A sum of squares for eight Majorana fermions with five couplings

The γᵢ are Hermitian, with γᵢγⱼ + γⱼγᵢ = 2δᵢⱼ, and act on 16 states, of both fermion parities. A string is a Hermitian product such as iγ₁γ₂, and squares to 1. Enclose the lowest eigenvalue E₀ of
  (a) H = 3iγ₁γ₃ + γ₁γ₆γ₇γ₈ − 2γ₂γ₃γ₄γ₆ − γ₂γ₃γ₅γ₆ + 2γ₂γ₅γ₆γ₈
  (b) H = iγ₁γ₃ + γ₁γ₆γ₇γ₈ − γ₂γ₃γ₄γ₆ + γ₂γ₃γ₅γ₆ − γ₂γ₅γ₆γ₈
  (c) H = −iγ₁γ₃ − γ₁γ₆γ₇γ₈ − 2γ₂γ₃γ₄γ₆ + γ₂γ₃γ₅γ₆ + 2γ₂γ₅γ₆γ₈

Bounds are rounded outwards (lower ones down, upper ones up). Unless stated otherwise, percentages come from the rounded numbers as printed.

(a) Giving each term its own lowest eigenvalue, E₀ ≥ −9. The aim is to write the energy as a constant plus squares A†A, whose means cannot be negative. Take
  A₁ = 6γ₂γ₃γ₅γ₆ + γ₂γ₅γ₆γ₈ + 6γ₃γ₈
    A₁†A₁ = 73 + 72γ₂γ₅γ₆γ₈ − 12γ₂γ₃γ₅γ₆
  A₂ = 3 + 12γ₁γ₆γ₇γ₈ + 9iγ₃γ₆γ₇γ₈ + 6γ₁γ₂γ₃γ₄γ₇γ₈ + 2γ₁γ₂γ₃γ₅γ₇γ₈
    A₂†A₂ = 274 + 72γ₁γ₆γ₇γ₈ + 216iγ₁γ₃ − 144γ₂γ₃γ₄γ₆ − 48γ₂γ₃γ₅γ₆
Let W = 2A₁†A₁ + A₂†A₂, and compare it with the energy term by term:
operator | coefficient in W | in 72H
iγ₁γ₃ | 216 | 216
γ₁γ₆γ₇γ₈ | 72 | 72
γ₂γ₃γ₄γ₆ | −144 | −144
γ₂γ₃γ₅γ₆ | 2·(−12) − 48 = −72 | −72
γ₂γ₅γ₆γ₈ | 2·72 = 144 | 144
1 | 2·73 + 274 = 420 | 0
So 72H = W − 420. As ⟨W⟩ ≥ 0, E₀ ≥ −35/6 ≥ −5.8334.

For an upper bound, start from the uniform mixture with γ₂γ₃γ₄γ₆ = 1, γ₂γ₅γ₆γ₈ = −1. With c = cos θ and s = sin θ, U = exp(iθG/2) has U†PU = cP + i·sPG if P anticommutes with G. Apply U in turn for
  G = γ₁γ₂γ₄γ₆, c₁ = 3/5, s₁ = 4/5
  G = iγ₁γ₂γ₃γ₄γ₇γ₈, c₂ = 15/17, s₂ = −8/17
  G = iγ₃γ₈, c₃ = 40/41, s₃ = 9/41
Only products of the fixed strings have nonzero means in the starting state, so ⟨iγ₁γ₃⟩ = −s₁c₃ = −32/41, ⟨γ₁γ₆γ₇γ₈⟩ = c₁s₂c₃ = −192/697, ⟨γ₂γ₃γ₄γ₆⟩ = c₁c₂c₃ = 360/697, ⟨γ₂γ₃γ₅γ₆⟩ = s₃ = 9/41, ⟨γ₂γ₅γ₆γ₈⟩ = −c₃ = −40/41. This gives ⟨H⟩ = 3·(−32/41) − 192/697 − 2·(360/697) − 9/41 + 2·(−40/41) = −4057/697 ≤ −5.8206.

Hence −5.8334 ≤ E₀ ≤ −5.8206, a gap of 0.22% of the trial energy's depth below the spectrum's mean (at 0). Numerically (uncertified) E₀ ≈ −5.8281, so the upper bound has 59% of the slack. Of the unrounded lower bound's slack in the ground state, in shares rounded to add up, the squares in turn hold 5%, 95%.

(b) Term by term, E₀ ≥ −5. Take
  A₁ = 3 − 6γ₂γ₃γ₄γ₆ − 2γ₄γ₅ − 3iγ₁γ₂γ₄γ₆ − 3γ₁γ₂γ₃γ₄γ₇γ₈
    A₁†A₁ = 67 − 36γ₂γ₃γ₄γ₆ + 24γ₂γ₃γ₅γ₆ + 36iγ₁γ₃ + 36γ₁γ₆γ₇γ₈
  A₂ = 3γ₂γ₃γ₄γ₆ + γ₄γ₅ − 3γ₃γ₄γ₅γ₈
    A₂†A₂ = 19 + 6γ₂γ₃γ₅γ₆ − 18γ₂γ₅γ₆γ₈
Let W = A₁†A₁ + 2A₂†A₂:
operator | in W | in 36H
iγ₁γ₃ | 36 | 36
γ₁γ₆γ₇γ₈ | 36 | 36
γ₂γ₃γ₄γ₆ | −36 | −36
γ₂γ₃γ₅γ₆ | 24 + 2·6 = 36 | 36
γ₂γ₅γ₆γ₈ | 2·(−18) = −36 | −36
1 | 67 + 2·19 = 105 | 0
So 36H = W − 105. Thus E₀ ≥ −35/12 ≥ −2.9167.

For an upper bound, start from the uniform mixture with iγ₁γ₃ = −1, γ₂γ₅γ₆γ₈ = 1. Apply U in turn for
  G = γ₁γ₂γ₄γ₆, c₁ = 21/29, s₁ = −20/29
  G = γ₃γ₆γ₇γ₈, c₂ = 21/29, s₂ = 20/29
  G = iγ₃γ₈, c₃ = 12/13, s₃ = 5/13
Then ⟨iγ₁γ₃⟩ = −c₁c₂c₃ = −5292/10933, ⟨γ₁γ₆γ₇γ₈⟩ = −c₁s₂c₃ = −5040/10933, ⟨γ₂γ₃γ₄γ₆⟩ = −s₁c₃ = 240/377, ⟨γ₂γ₃γ₅γ₆⟩ = −s₃ = −5/13, ⟨γ₂γ₅γ₆γ₈⟩ = c₃ = 12/13. This gives ⟨H⟩ = −5292/10933 − 5040/10933 − 240/377 − 5/13 − 12/13 ≤ −2.8893.

Hence −2.9167 ≤ E₀ ≤ −2.8893, a gap of 0.95% of the trial energy's depth below the spectrum's mean (at 0). Numerically E₀ ≈ −2.9093, so the upper bound has 73% of the slack. The squares hold 74%, 26%.

(c) Term by term, E₀ ≥ −7. Take
  A₁ = 2 − 5γ₁γ₆γ₇γ₈ + 2iγ₃γ₆γ₇γ₈ − 4γ₁γ₂γ₃γ₄γ₇γ₈ + γ₁γ₂γ₃γ₅γ₇γ₈
    A₁†A₁ = 50 − 20γ₁γ₆γ₇γ₈ − 20iγ₁γ₃ − 40γ₂γ₃γ₄γ₆ + 10γ₂γ₃γ₅γ₆
  A₂ = 4γ₅ + γ₂γ₃γ₆ − 4γ₂γ₆γ₈
    A₂†A₂ = 33 + 8γ₂γ₃γ₅γ₆ + 32γ₂γ₅γ₆γ₈
Let W = 4A₁†A₁ + 5A₂†A₂:
operator | in W | in 80H
iγ₁γ₃ | 4·(−20) = −80 | −80
γ₁γ₆γ₇γ₈ | 4·(−20) = −80 | −80
γ₂γ₃γ₄γ₆ | 4·(−40) = −160 | −160
γ₂γ₃γ₅γ₆ | 4·10 + 5·8 = 80 | 80
γ₂γ₅γ₆γ₈ | 5·32 = 160 | 160
1 | 4·50 + 5·33 = 365 | 0
So 80H = W − 365. Thus E₀ ≥ −73/16 = −4.5625.

For an upper bound, start from the uniform mixture with iγ₁γ₃ = 1, γ₂γ₅γ₆γ₈ = −1. Apply U in turn for
  G = γ₁γ₂γ₄γ₆, c₁ = 3/5, s₁ = 4/5
  G = γ₃γ₆γ₇γ₈, c₂ = 21/29, s₂ = 20/29
  G = iγ₃γ₈, c₃ = 40/41, s₃ = −9/41
Then ⟨iγ₁γ₃⟩ = c₁c₂c₃ = 504/1189, ⟨γ₁γ₆γ₇γ₈⟩ = c₁s₂c₃ = 480/1189, ⟨γ₂γ₃γ₄γ₆⟩ = s₁c₃ = 32/41, ⟨γ₂γ₃γ₅γ₆⟩ = s₃ = −9/41, ⟨γ₂γ₅γ₆γ₈⟩ = −c₃ = −40/41. This gives ⟨H⟩ = −504/1189 − 480/1189 − 2·(32/41) − 9/41 + 2·(−40/41) = −5421/1189 ≤ −4.5592.

Hence −4.5625 ≤ E₀ ≤ −4.5592, a gap of 0.072% of the trial energy's depth below the spectrum's mean (at 0). Numerically E₀ ≈ −4.56048, so the lower bound has 61% of the slack. The squares hold 24%, 76%.